The ground-state spin of Ni₄Mn₄ as an 8-site fragment of the face-centred cubic lattice

Sites 1, 2, 7, 8 are Ni²⁺ (s = 1); sites 3, 4, 5, 6 are Mn²⁺ (s = 5/2). H = Σ J Sᵢ·Sⱼ over 14 bonds (model values, cm⁻¹):
J = 12 on 1–2, 1–3, 1–4, 1–5, 2–4, 2–5, 2–6, 3–8, 4–7, 5–8, 6–7
J = 1 on 3–5, 4–5, 4–6
Without diagonalizing, which total spin from 0 to 14 has the least energy E(S)? M is the total Sᶻ.

Bounds, including those in the coupled state's steps, are rounded outwards (lower ones down, upper ones up). Differences and the percentage come from the printed bounds.

Lieb–Mattis fails on the loop 1–2–4–1, with its 3 antiferromagnetic bonds. A best collinear state turns 3, 4, 5, 6 down and frustrates 1–2, 3–5, 4–5, 4–6, for an energy −330.75 + 2×30.75 = −269.25 and |M| = 6.

S(A) sums the spins on the sites A, and a ⊗ b → c gives the sizes of two spins and of their sum. In a coupled state Sᵢ acts as gᵢS(A) (projection theorem), with g = 1 at first. Joining A to B adds the energy K times the product S(A)·S(B), where K = Σ J gᵢgⱼ over the bonds between them:
  Align S(1,8) to 2: g = 1/2.
  Align S(4,6) to 5: g = 1/2, inner bonds 1×6.25 = 6.25.
  S(4,6) with S₇, 5 ⊗ 1 → 4: product (20 − 30 − 2)/2 = −6, K = 2×12×(1/2) = 12, energy −72; g scales by (30 − 6)/20 = 6/5 and −1/5.
  S(4,6,7) with S₅, 4 ⊗ 5/2 → 13/2: product (48.75 − 20 − 8.75)/2 = 10, K = 1×(3/5) = 0.6, energy 6; g scales by (20 + 10)/48.75 = 8/13 and 5/13.
  S₂ with S(4,5,6,7), 1 ⊗ 13/2 → 11/2: product (35.75 − 2 − 48.75)/2 = −7.5, K = 2×12×(24/65) + 12×(5/13) = 876/65, energy −1314/13; g scales by (2 − 7.5)/35.75 = −2/13 and 15/13.
  S(2,4,5,6,7) with S₃, 11/2 ⊗ 5/2 → 8: product (72 − 35.75 − 8.75)/2 = 13.75, K = 1×(75/169) = 75/169, energy 4125/676; g scales by (35.75 + 13.75)/72 = 11/16 and 5/16.
  S(1,8) with S(2…7), 2 ⊗ 8 → 6: product (42 − 6 − 72)/2 = −18, K = 12×(−11/104)×(1/2) + 2×12×(5/16)×(1/2) + 12×(99/338)×(1/2) + 2×12×(825/2704)×(1/2) = 5769/676, energy < −153.61.
So min E ≤ 6.25 − 72 + 6 − 1314/13 + 4125/676 − 153.61 < −308.33, with S = 6. A matrix-product state certifies E(6) ≤ −315.27. Any sector with a lower bound above that is out.

Split H − 52.4M into solvable pieces, whose minima add up to a lower bound. M′ is a piece's own M:
  3.1 S₁·S₃ − 7.75M′ is least at 1 ⊗ 5/2 → 3/2: 3.1×(−3.5) − 7.75×(3/2) = −22.475; likewise S₂·S₆
  4.5 S₃·S₈ − 11.25M′ is least at 5/2 ⊗ 1 → 3/2: 4.5×(−3.5) − 11.25×(3/2) = −32.625; likewise S₆·S₇
  2.4 S₄·S₇ − 6M′ is least at 5/2 ⊗ 1 → 3/2: 2.4×(−3.5) − 6×(3/2) = −17.4; likewise S₅·S₈
  3.4 S₁·S(3,4) is least at 1 ⊗ 5 → 4: 3.4×(−6) = −20.4; likewise S₂·S(5,6)
  2.1 S₄·S(1,7) − 3.15M′ is least at 5/2 ⊗ 2 → 1/2: 2.1×(−7) − 3.15×(1/2) = −16.275; likewise S₅·S(2,8)
  S₇·S(4,6) − 5M′ is least at 1 ⊗ 5 → 4: −6 − 5×4 = −26; likewise S₈·S(3,5)
  2.75 S(1,2,4)² − 8.25M′ is least at spin 1/2: 2.75×0.75 − 8.25×(1/2) = −2.0625; likewise S(1,2,5)²
  0.5 S(3,5,8)² − 5M′ is least at spin 4: 0.5×20 − 5×4 = −10; likewise S(4,6,7)²
  0.5 S(1,2,4,5)² − 3M′ is least at spin 2: 0.5×6 − 3×2 = −3
  5.5 S(1,8)·S(3,5) − 22M′ is least at 2 ⊗ 5 → 3: 5.5×(−12) − 22×3 = −132; likewise S(2,7)·S(4,6)
Bonds in several pieces get their full J: 2×5.5 + 1 = 12 on 1–2, 1–5; 5.5 + 3.4 + 3.1 = 12 on 1–3; 5.5 + 3.4 + 2.1 + 1 = 12 on 1–4; 5.5 + 4.5 + 2×1 = 12 on 3–8; 5.5 + 2.4 + 2.1 + 2×1 = 12 on 4–7 (and bonds equivalent by symmetry). The pieces' fields total 22 + 2×8.25 + 7.75 + 3.15 + 3 = 52.4 on 1, 2; 22 + 11.25 + 7.75 + 2×5 = 51 on 3, 6; 22 + 8.25 + 6 + 2×5 + 3.15 + 3 = 52.4 on 4, 5; 22 + 11.25 + 6 + 2×5 + 3.15 = 52.4 on 7, 8. The field missing on single spins costs at most 2×1.4×(5/2) = 7. Subtract the squares' s(s+1) terms, 100.375. The sum is −2×22.475 − 2×32.625 − 2×17.4 − 2×20.4 − 2×16.275 − 2×26 − 2×2.0625 − 2×10 − 3 − 2×132 − 7 − 100.375 = −668.85, so at M = S, E(S) ≥ −668.85 + 52.4S. That reaches −315.27 at S ≈ 6.75, and excludes S ≥ 7.

A moment bound minimizes ⟨H⟩ requiring only ⟨O†O⟩ ≥ 0 for spin polynomials O of a given degree (at degree 3, scalars and vectors on connected sites), and that S² acts as S(S+1) in the moments used. Optimality adds two facts about a sector's lowest state: ⟨[H, Sᵢ·Sⱼ×Sₖ]⟩ = 0, and ⟨[O, [H, O]]⟩ ≥ 0 for O = Σ c Sᵢ·Sⱼ. Certified bounds on E(S) (costs are for S = 6), with a dash where one wasn't run:
S | multiplets | degree 1 (16 moments, <0.1 s) ≥ | degree 2 (230, 0.2 s) ≥ | + optimality (230, 0.2 s) ≥ | + degree 3 (1201, 3 s) ≥ | trial ≤
0 | 330 | −329.60 | −241.93 | – | – | –
1 | 933 | −360.84 | −255.54 | – | – | –
2 | 1383 | −382.75 | −269.12 | – | – | –
3 | 1624 | −403.09 | −281.84 | – | – | –
4 | 1648 | −422.13 | −293.76 | – | – | –
5 | 1489 | −439.98 | −304.99 | −304.87 | −304.05 | −303.99
6 | 1211 | −438.48 | −315.51 | −315.47 | −315.28 | −315.27
7 | 890 | −390.24 | −266.96 | −266.67 | −264.31 | −264.00
The spins not listed are already excluded.

Degree 1 removes none; degree 2 removes S = 0 to 5. E(6) is enclosed to 0.01 cm⁻¹ (0.0032% of 315.27). So the ground state has S = 6, as the collinear state suggests. The lowest level of another spin lies between −304.05 + 315.27 = 11.22 and −303.99 + 315.28 = 11.29 cm⁻¹ higher.

Uncertified mean ⟨Sᶻᵢ⟩ at M = S = 6 in the last relaxation (trial state in brackets): −0.82 (−0.82) on {1,2}, 2.32 (2.32) on {3,6}, 2.30 (2.30) on {4,5}, −0.80 (−0.80) on {7,8}.